Do 5pσ and 5gσ cross in ClH¹⁷⁺?

An electron in ℝ³ has H = −½Δ − 17/r_A − 1/r_B in atomic units, with A and B fixed R apart. In ξ = (r_A+r_B)/R and η = (r_B−r_A)/R, the level 5pσ has axial angular momentum m = 0, 3 nodes in ξ and one node in η, and 5gσ has m = 0, no node in ξ and 4 nodes in η (the names are those of the united atom). Are their energies E(R) ever equal?

Bounds are rounded outwards (lower ones down, upper ones up). The column "apart by at least" and the percentage come from the printed bounds.

5pσ starts from charge 18's 5p as −162/25 − 5.875R². 4sσ and 5pσ never cross, so at large R they end at −289/32 (n = 4 on A) and −289/50 (n = 5 on A), 5pσ with parabolic numbers n₁ = 3, n₂ = 1. There it is about −289/50 − 1/R + 15/(17R²).
5gσ starts from charge 18's 5g as −162/25 − 0.1272R². 1sσ, 2pσ, 3dσ, 4fσ and 5gσ never cross, so at large R they end at −289/2 (n = 1 on A), −289/8 (n = 2 on A), −289/18 (n = 3 on A), −289/32 (n = 4 on A) and −289/50 (n = 5 on A), 5gσ with parabolic numbers n₁ = 0, n₂ = 4. There it is about −289/50 − 1/R − 30/(17R²).
These series put 5pσ lower at small R and 5gσ lower at large R.

With E = −2p²/R², 2r_Ar_B(H−E) is the sum of X = −∂(ξ²−1)∂ + p²(ξ²−1) − 18Rξ on ξ > 1 and Y = −∂(1−η²)∂ + p²(1−η²) − 16Rη on |η| < 1. 5pσ pairs X's fourth eigenvalue α with Y's second β, and 5gσ the lowest with the fifth. As α + β grows with p and vanishes at the level, a level is above a trial energy exactly when its α + β > 0 there. On Laguerre and Legendre series, X and Y are diagonal plus a sum of squares. Dropping the squares beyond a cut gives exact floors under α and β, and zeroing the coefficients beyond it gives ceilings.
At R = 0.2 and p = 0.3605, 5pσ has α ≤ −2.61 and β ≤ 2.59, so α + β ≤ −0.02; 5gσ has α ≥ −20.09 and β ≥ 20.13, so α + β ≥ 0.04. So 5pσ < −2(0.3605/0.2)² < 5gσ.
At R = 0.35 and p = 0.63, 5pσ has α ≥ −2.84 and β ≥ 2.89, so α + β ≥ 0.05; 5gσ has α ≤ −20.45 and β ≤ 20.40, so α + β ≤ −0.05. So 5gσ < −2(0.63/0.35)² < 5pσ.
Hence they cross between 0.2 and 0.35. At 0.35, cuts at N Laguerre and L Legendre terms give:
N | L | 5gσ | 5pσ | apart by at least | time
5 | 6 | [−6.61, −6.48] | [−9.28, −6.45] | overlap | 6 ms
6 | 6 | [−6.61, −6.48] | [−8.27, −6.45] | overlap | 6 ms
7 | 6 | [−6.61, −6.48] | [−7.50, −6.45] | overlap | 6 ms
8 | 6 | [−6.61, −6.48] | [−6.89, −6.45] | overlap | 6 ms
10 | 6 | [−6.61, −6.48] | [−6.46, −6.45] | 0.02 | 6 ms
10 | 8 | [−6.4961, −6.4960] | [−6.4505, −6.4504] | 0.0455 | 6 ms

Bisecting [0.2, 0.35], with cuts that enclose each level to 1/30 of their difference before rounding:
R | 5pσ | 5gσ | lower | N, L (each the larger of the two levels')
0.3 | [−6.477, −6.476] | [−6.492, −6.491] | 5gσ | 10, 8
0.25 | [−6.503, −6.502] | [−6.489, −6.488] | 5pσ | 12, 8
0.28 | [−6.4876, −6.4874] | [−6.4902, −6.4901] | 5gσ | 11, 8
0.26 | [−6.4979, −6.4978] | [−6.4888, −6.4887] | 5pσ | 12, 8
0.27 | [−6.4928, −6.4927] | [−6.4895, −6.4894] | 5pσ | 11, 8
0.275 | [−6.49014, −6.49013] | [−6.48978, −6.48977] | 5pσ | 11, 9
0.278 | [−6.4886, −6.4885] | [−6.4901, −6.4899] | 5gσ | 11, 8
0.276 | [−6.48961, −6.48960] | [−6.48986, −6.48985] | 5gσ | 11, 9
0.2755 | [−6.489870, −6.489869] | [−6.489815, −6.489814] | 5pσ | 11, 9
A crossing lies in [0.2755, 0.276], a range of 0.18%. The product RE falls as R grows, by the virial theorem, so the energy there is between 0.276×(−6.4897)/0.2755 ≥ −6.502 and 0.2755×(−6.4898)/0.276 ≤ −6.478, using long cuts for 5pσ's floor at 0.276 and its ceiling at 0.2755.

There, uncertified, 5pσ has kinetic energy 6.35, ⟨ξ⟩ = 4.16 and ⟨η⟩ = −0.05 in its eigenfunctions of X and Y, and 5gσ has 6.51, 9.05 and −0.06, so the slopes differ by 0.16/0.276 ≈ 0.58. Both have m = 0, yet the non-crossing rule fails, because α is a further conserved quantity: about −2.79 for 5pσ and −20.2 for 5gσ.

Since RE falls, on a stretch [x, y] the difference 5pσ − 5gσ is at least (y × 5pσ's floor at y − x × 5gσ's ceiling at x)/y:
on [0.587, 0.6], (0.587×6.52 − 0.6×6.35)/0.6 ≥ 0.0287;
on [0.575, 0.587], (0.575×6.52 − 0.587×6.36)/0.587 ≥ 0.0267;
on [0.564, 0.575], (0.564×6.52 − 0.575×6.36)/0.575 ≥ 0.0352;
on [0.553, 0.564], (0.553×6.52 − 0.564×6.36)/0.564 ≥ 0.0328;
on [0.543, 0.553], (0.543×6.52 − 0.553×6.37)/0.553 ≥ 0.0320;
on [0.533, 0.543], (0.533×6.51 − 0.543×6.37)/0.543 ≥ 0.0201;
on [0.5235, 0.533], (0.5235×6.51 − 0.533×6.38)/0.533 ≥ 0.0139;
on [0.35, 0.3505], (0.35×6.496 − 0.3505×6.451)/0.3505 ≥ 0.0357.
With 39 more such stretches, not shown, that excludes a crossing from 0.35 to 0.6.